Bounds on the spin states of an octahedral d⁶ complex

The cluster has seven orbitals and 10 electrons, with model parameters in eV:
- ion A: orbitals xz, yz, xy, z² and x²−y² at ε = −9.5, with z² and x²−y² raised by 1; U = 3, J = 0.5
- ligand L: orbitals z² and x²−y² at ε = 0; no interaction
Each atom has Σ εᵢnᵢ + U Σ nᵢ↑nᵢ↓, plus Kanamori's (U − 5J/2)nᵢnⱼ − 2J Sᵢ·Sⱼ + J(c†ᵢ↑c†ᵢ↓cⱼ↓cⱼ↑ + h.c.) for each pair of its orbitals. The hopping −t Σσ (c†ᵢσ cⱼσ + h.c.) has t = 1.7 for A(z²)–L(z²) and A(x²−y²)–L(x²−y²). Ligand orbitals are named after the d orbitals whose symmetry they share.

E(S) is this finite model's lowest energy with total spin S, measured from −29 eV, the rounded minimum without hopping. Which spin is lowest, and how much of the Hilbert space does a proof need?

Bounds are rounded outwards (lower ones down, upper ones up, after a tiny safety margin that can shift even round values). Unless stated otherwise, differences and percentages come from the printed numbers.

Write n(s) for an atom with n electrons and spin s. The atomic multiplets used below are
- A: 6(2) at −29; 6(1) at −27.686; 6(0) at −27.422 and −24.5; 7(3/2) at −26 and −25; 7(1/2) at −25.232, −24.5 and −23.914; 8(1) at −21.5 and −20.5; 8(0) at −20.5 and −20
- L: 0 for any filling

Sort the states of spin S into classes by the multiplet on each atom. If a state's parts have lengths xₖ, then ⟨H⟩ ≥ Σ fₖxₖ² − 2Σ τₖₗxₖxₗ, where fₖ is class k's atomic energy and τₖₗ, for l < k, is the norm of the hopping between two classes. So this comparison matrix's lowest eigenvalue bounds E(S) from below. H also conserves the parity of the electron count in each of {A(z²), L(z²)}, {A(x²−y²), L(x²−y²)}, A(xz), A(yz) and A(xy), so each parity sector can have its own matrix, and E(S) is at least the least of their bounds. Numerically a lowest state lies in (even, even, even, even, even) for S = 0, (odd, even, even, odd, even) for S = 1 and (odd, odd, even, odd, odd) for S = 2. There the matrix has 17 classes for S = 0, 12 classes for S = 1 and three classes for S = 2, of which the table lists the main ones.

class | A L | f | τ to earlier rows, S = 0 | τ to earlier rows, S = 1 | τ to earlier rows, S = 2 | x² at the bound, S = 0 | true weight
1 | 6(2) 4(0) | 0 | no such state | no such state | – | – | –
2 | 6(1) 4(0) | 1.314 | no such state | – | no such state | – | –
3 | 6(0) 4(0) | 1.578 | – | no such state | no such state | 0.434 | 0.455
4 | 7(3/2) 3(1/2) | 3 | no such state | 1.90 to 2 | no such state | – | –
5 | 7(1/2) 3(1/2) | 3.768 | 3.30 to 3 | no such state | no such state | 0.428 | 0.430
6 | 7(3/2) 3(1/2) | 4 | no such state | no such state | 2.40 to 1 | – | –
7 | 6(0) 4(0) | 4.5 | 0.622 to 5 | no such state | no such state | 0.011 | <10⁻⁵
8 | 7(1/2) 3(1/2) | 4.5 | no such state | 1.78 to 2 | no such state | – | –
9 | 7(1/2) 3(1/2) | 5.086 | no such state | 1.24 to 2 | no such state | – | –
10 | 8(1) 2(1) | 7.5 | 2.84 to 5 | no such state | no such state | 0.056 | 0.056
11 | 8(0) 2(0) | 8.5 | 2.32 to 5 | no such state | no such state | 0.031 | 0.030
12 | 8(1) 2(0) | 8.5 | no such state | 2.40 to 4, 1.70 to 8, 1.36 to 9 | no such state | – | –
13 | 8(1) 2(1) | 8.5 | no such state | 0.981 to 4, 1.84 to 8, 1.11 to 9 | no such state | – | –
14 | 8(0) 2(0) | 9 | 1.76 to 5 | no such state | no such state | 0.015 | 0.014
the rest | … | … | … | … | … | 0.025 | 0.015

With their entries unrounded, the whole matrices' lowest eigenvalues are at least −1.707, −1.316 and −1.232. Next, keep all states below a cut in f. Alone they give an upper bound. Keeping their coupling to the rest, whose own block is replaced by floors from its comparison matrix, gives a lower bound. For S = 0 the cuts keep 0, 7, 109, 167 and 195 of 196 states. The last row is a verified diagonalization, and the others took 0.5 s in all.

method | E(0) | E(1) | E(2)
classes by charge alone | ≥ −1.786 | ≥ −1.478 | ≥ −1.499
classes by multiplet | ≥ −1.707 | ≥ −1.316 | ≥ −1.232
classes by multiplet and parity | ≥ −1.707 | ≥ −1.316 | ≥ −1.232
cut at 1 eV | ≥ −1.707 | ≥ −1.316 | [−1.232, 0.001]
cut at 3 eV | [−1.707, 1.578] | [−1.316, 1.314] | [−1.232, 0.001]
cut at 6 eV | [−1.707, −0.818] | [−1.197, −0.601] | [−1.232, −1.127]
cut at 10 eV | [−1.666, −1.535] | [−1.045, −1.019] | [−1.232, −1.231]
cut at 16 eV | [−1.635, −1.631] | [−1.045, −1.044] | [−1.232, −1.231]
all states | [−1.6344, −1.6343] | [−1.0448, −1.0447] | [−1.2317, −1.2316]

For S = 0 the multiplet bound in the sector shown misses the last row's upper end by 0.0727 eV, or 4.4% of |E(0)|, which measures the gain from hopping. Making the true state's couplings between classes all negative accounts for 19% of the unrounded slack; that part is interference around loops of classes. The ground state is a singlet, and the quintet is 402.6 to 402.8 meV higher. Given its upper bound, the rows down to classes by charge alone already exclude the other spins shown.

With every hopping scaled, the bound by multiplet and parity and a numerical eigenvector give these brackets.

factor | E(0) | E(1) | E(2) | width/|E(0)|
0.25 | [1.2842, 1.2854] | [1.1006, 1.1043] | [−0.08917, −0.08916] | –
0.5 | [0.532, 0.543] | [0.525, 0.566] | [−0.34426, −0.34425] | –
1.5 | [−4.441, −4.271] | [−3.653, −3.018] | [−2.43364, −2.43363] | 4.0%
2 | [−7.422, −7.145] | [−6.222, −5.181] | [−3.80827, −3.80826] | 3.9%